Low levels of a Navarro–Frenk–White halo, bounded by tangent power laws

In the continuum in three dimensions, H = −½∇² + V(r) (ħ = 1, unit mass), with V(r) = −0.5 ln(1 + r)/r. A level (n,ℓ) has n radial nodes and angular momentum ℓ. Bound (0,0), (0,1), (1,1), (0,3), (2,0), (1,2), (0,4), (2,1) and (1,3), with errors relative to each level's binding energy.

Bounds are rounded outwards (lower ones down, upper ones up). Errors and gaps come from the printed numbers.

Here V′ = 0.5(ln(1 + r)/r − 1/(1 + r))/r is positive, and V″ = 0.5(2 + 3r)/(r²(1 + r)²) − ln(1 + r)/r³. If V is a convex function of h(r), each tangent c + a h lies below V and bounds every level from below, by min–max. Concavity gives upper bounds. Any contact radius t is valid. The tables round the best t, and give the tangent's a and c, the level in the potential a h, and the bound that results. Errors are measured from the middle of the node count's intervals, in the last table.

For h = −1/r, rV″ + 2V′ = 0.5/(1 + r)² is positive, so V is convex in h. Then a = 0.5(ln(1 + t) − t/(1 + t)) and c = −0.5/(1 + t). The Coulomb levels give E ≥ c − 0.5a²/N², with N = n + ℓ + 1. This is best where t³V′ = 0.5t(ln(1 + t) − t/(1 + t)) equals N².
level | N | t | a | c | level of a h | lower | error
(0,0) | 1 | 3.1 | 0.3274 | −0.1220 | −0.0536 | −0.176 | 12%
(0,1) | 2 | 6.8 | 0.59116 | −0.06410 | −0.04368 | −0.1078 | 6.0%
(1,1) | 3 | 11.3 | 0.79545 | −0.040650 | −0.035152 | −0.0759 | 13%
(0,3) | 4 | 16.6 | 0.9624 | −0.02841 | −0.02894 | −0.0574 | 2.8%
(2,0) | 3 | 11.3 | 0.79545 | −0.040650 | −0.035152 | −0.0759 | 26%
(1,2) | 4 | 16.6 | 0.9624 | −0.02841 | −0.02894 | −0.0574 | 9.2%
(0,4) | 5 | 23 | 1.10986 | −0.020833 | −0.024636 | −0.04547 | 2.1%
(2,1) | 4 | 16.6 | 0.9624 | −0.02841 | −0.02894 | −0.0574 | 17%
(1,3) | 5 | 23 | 1.110 | −0.02083 | −0.02464 | −0.0455 | 6.9%

For h = r², rV″ − V′ = 0.5(3 + 4r)/(r(1 + r)²) − 1.5 ln(1 + r)/r² is negative, so V is concave in h. Then a = 0.25(ln(1 + t)/t − 1/(1 + t))/t² and c = 0.25/(1 + t) − 0.75 ln(1 + t)/t. The oscillator gives E ≤ c + M√(0.5a), with M = 4n + 2ℓ + 3. This is best where t³V′ = 0.5t(ln(1 + t) − t/(1 + t)) equals 0.25M².
level | M | t | a | c | level of a h | upper | error
(0,0) | 3 | 4.8 | 0.002103 | −0.2316 | 0.0973 | −0.134 | 15%
(0,1) | 5 | 8.9 | 0.0004942 | −0.1679 | 0.0786 | −0.089 | 13%
(1,1) | 9 | 19.6 | 0.00006886 | −0.10363 | 0.05281 | −0.0508 | 24%
(0,3) | 9 | 19.6 | 0.00006886 | −0.10363 | 0.05281 | −0.0508 | 9.0%
(2,0) | 11 | 26 | 0.000033183 | −0.08581 | 0.04481 | −0.0410 | 32%
(1,2) | 11 | 26 | 0.000033183 | −0.08581 | 0.04481 | −0.0410 | 22%
(0,4) | 11 | 26 | 0.000033183 | −0.08581 | 0.04481 | −0.0410 | 7.9%
(2,1) | 13 | 33 | 0.00001778 | −0.07279 | 0.03876 | −0.0340 | 31%
(1,3) | 13 | 33 | 0.00001778 | −0.07279 | 0.03876 | −0.0340 | 20%

For h = r, V″ = 0.5(2 + 3r)/(r²(1 + r)²) − ln(1 + r)/r³ is negative, so V is concave in h. Then a = 0.5(ln(1 + t)/t − 1/(1 + t))/t and c = 0.5/(1 + t) − ln(1 + t)/t. By scaling, E ≤ c + 0.5ε(2a)^(2/3), where ε is a node-count bound for −∇² + r.
level | ε | t | a | c | level of a h | upper | error
(0,0) | 2.3382 | 4.4 | 0.02251 | −0.2907 | 0.1480 | −0.142 | 9.6%
(0,1) | 3.3613 | 8.4 | 0.0095457 | −0.21356 | 0.12005 | −0.0935 | 8.1%
(1,1) | 4.8845 | 17.5 | 0.003219 | −0.13970 | 0.08452 | −0.0551 | 18%
(0,3) | 5.051 | 18.8 | 0.0028805 | −0.133560 | 0.081161 | −0.0523 | 6.3%
(2,0) | 5.5206 | 23 | 0.002098 | −0.11734 | 0.07181 | −0.0455 | 24%
(1,2) | 5.6298 | 24 | 0.0019608 | −0.11412 | 0.07000 | −0.0441 | 16%
(0,4) | 5.7945 | 25 | 0.0018372 | −0.11109 | 0.06899 | −0.0421 | 5.5%
(2,1) | 6.2077 | 29 | 0.0014474 | −0.10062 | 0.06304 | −0.0375 | 23%
(1,3) | 6.3322 | 30 | 0.001370 | −0.09834 | 0.06200 | −0.0363 | 15%

A validated node count gives the true levels. They are shown with the gap between the best bounds above, the uncertified mean radius, and the local power 1 + rV″/V′ there:
level | E between | envelope gap | ⟨r⟩ | power
(0,0) | −0.1572 and −0.1571 | 22% | 4.48 | −0.24
(0,1) | −0.10172 and −0.10171 | 14% | 8.41 | −0.41
(1,1) | −0.06698 and −0.06697 | 31% | 16.7 | −0.54
(0,3) | −0.05583 and −0.05582 | 9.1% | 18.7 | −0.56
(2,0) | −0.06023 and −0.06022 | 50% | 20.3 | −0.57
(1,2) | −0.05257 and −0.05256 | 25% | 22.5 | −0.58
(0,4) | −0.044537 and −0.044536 | 7.6% | 24.9 | −0.60
(2,1) | −0.04899 and −0.04898 | 41% | 26.4 | −0.60
(1,3) | −0.04257 and −0.04256 | 22% | 29.1 | −0.62

Of the eight steps between these levels in order of energy, the envelopes prove (0,0) < (0,1) and (0,1) < (1,1). Convexity in −1/r itself (Baumgartner–Grosse–Martin) puts (2,0) above (1,1), (1,2) above (0,3), (2,1) above (1,2) and (1,3) above (0,4), in fact by 0.0068, 0.0033, 0.0036 and 0.0020. Concavity in r² puts (1,1) below (0,3), (2,0) below (1,2), (1,2) below (0,4) and (2,1) below (1,3), in fact by 0.011, 0.0077, 0.0080 and 0.0064.